Ground-state bootstrap of two coupled Kerr oscillators with two-photon driving

Bosonic modes a and b have, with no cut-off on the number of quanta,
  H = a†²a² + 3(a†² + a²) + 2b†²b² + b†b − 2(b†² + b²) − 0.25a†b†ab.
Bound its lowest eigenvalue E₀ on both sides.

Bounds, including derived ones, are rounded outwards (lower ones down, upper ones up). Widths and growth factors come from the printed numbers, and keep two significant digits.

Means are taken in a ground state, averaged over b → −b, a → −a and complex conjugation, so they are real. The equations of motion are
  [a, H] = 2a†a² − 0.25b†ab + 6a†
  [b, H] = −0.25a†ab + 4b†b² − 4b† + b
Stationarity, ⟨[O, H]⟩ = 0, gives
  O = a²: 4⟨a†a³⟩ − 0.5⟨b†a²b⟩ + 2⟨a²⟩ + 12⟨a†a⟩ + 6 = 0
  O = b²: −0.5⟨a†ab²⟩ + 8⟨b†b³⟩ + 6⟨b²⟩ − 8⟨b†b⟩ − 4 = 0
No operator lowers the ground energy, so ⟨O†[H, O]⟩ ≥ 0:
  O = a: −2⟨a†²a²⟩ + 0.25⟨a†b†ab⟩ − 6⟨a²⟩ ≥ 0
  O = a†: 2⟨a†²a²⟩ − 0.25⟨a†b†ab⟩ + 6⟨a²⟩ + 4⟨a†a⟩ − 0.25⟨b†b⟩ ≥ 0
  O = b: 0.25⟨a†b†ab⟩ − 4⟨b†²b²⟩ + 4⟨b²⟩ − ⟨b†b⟩ ≥ 0
  O = b†: −0.25⟨a†b†ab⟩ + 4⟨b†²b²⟩ − 0.25⟨a†a⟩ − 4⟨b²⟩ + 9⟨b†b⟩ + 1 ≥ 0
  O = a†a: −12⟨a²⟩ ≥ 0
  O = a†b: 2.25⟨a†²b†a²b⟩ − 4.25⟨a†b†²ab²⟩ + 6⟨b†a²b⟩ + 4⟨a†ab²⟩ + 3.5⟨a†b†ab⟩ − 4.25⟨b†²b²⟩ + 4⟨b²⟩ − ⟨b†b⟩ ≥ 0

For a short certificate, H equals −11.17 + Σ v†Gv, where the positive pivots of G's Gaussian elimination show that it is a sum of squares:
  v = (b², a², b†b, a†a, b†², 1), G = [1.49779, 0, 0.1718, −0.05002, 0, −1.488; 0, 0.96297, 0, 0, 0, 3; 0.1718, 0, 0.4294, −0.125, −0.1718, 0.057605; −0.05002, 0, −0.125, 0.03703, 0.05002, −0.018515; 0, 0, −0.1718, 0.05002, 0.07281, −0.09617; −1.488, 3, 0.057605, −0.018515, −0.09617, 10.97813], pivots ≈ 1.5, 0.96, 0.41, 6.4×10⁻⁴, 7.7×10⁻⁴, 0.022
    v†Gv = a†²a² − 0.25a†b†ab + 2b†²b² + 3(a†² + a²) − 1.92777(b†² + b²) + 0.83585b†b + 11.12375
  v = (b, b†), G = [0.1179, −0.07223; −0.07223, 0.04625], pivots ≈ 0.12, 0.0020
    v†Gv = −0.07223(b†² + b²) + 0.16415b†b + 0.04625
So E₀ ≥ −11.17.

By themselves, squares O†O with O above degree 2 add nothing, since their leading terms can't cancel. They count in the rows that impose both ⟨O†O⟩ ≥ 0 and ⟨O†[H, O]⟩ ≥ 0. The table has the least and greatest ⟨H⟩ that the constraints allow, for all O up to a degree, from exactly checked semidefinite duals. The width between them is relative to 0.0712, the best upper bound's gain over the best coherent state, whose energy is about −10.7717.

constraints | free moments | lower | upper | width | seconds
squares only | 15 | −11.0172 | none | — | 0.04
both, degree 2 | 21 | −11.0172 | −5.5217 | 77 | 0.1
both, degree 3 | 44 | −10.8557 | −10.7716 | 1.2 | 0.3
both, degree 4 | 78 | −10.84305 | −10.7981 | 0.63 | 2
both, degree 5 | 125 | −10.842903369 | −10.8411 | 0.025 | 12

A trial state with 30 oscillator states a mode gives E₀ ≤ −10.842903354. With constraints left out at degree 4, each bound's distance from the opposite end of the best interval, [−10.842903369, −10.842903354], grows by the factor in brackets:

restriction | lower | upper
O above degree 2 only annihilates | −10.9261 (×570) | −10.7329 (×2.5)
O above degree 2 has at most one creation operator | −10.8485 (×38) | −10.7914 (×1.1)
no O above degree 2 mixes modes | −10.8460 (×21) | −10.7222 (×2.7)
⟨O†[H, O]⟩ ≥ 0 only to degree 3, stationarity kept | −10.84319 (×2.0) | −10.7980 (×1.0)
⟨O†O⟩ only to degree 3 | −10.8468 (×27) | −10.7841 (×1.3)

With ⟨H⟩ at most the trial state's energy, the constraints bound other means, beside uncertified values.

mean of | certified at degree 4 | an optimum with squares only
a†a | [3.1028, 3.1048] | 2.64
b†b | [0.6798, 0.6811] | 0.60
a†²a² | [9.5188, 9.5202] | 9.62
a†² + a² | [−6.16830, −6.16786] | −6.20
a†b†ab | [2.2019, 2.2067] | 2.60

The best coherent state, rounded to a = 1.8i and b = 1, gives E₀ ≤ −10.7524. The ratio ⟨a†²a²⟩/⟨a†a⟩² is in [0.9874, 0.9889], so the number distribution is narrower than Poisson's. The covariance of a†a and b†b is positive, in [0.087, 0.098].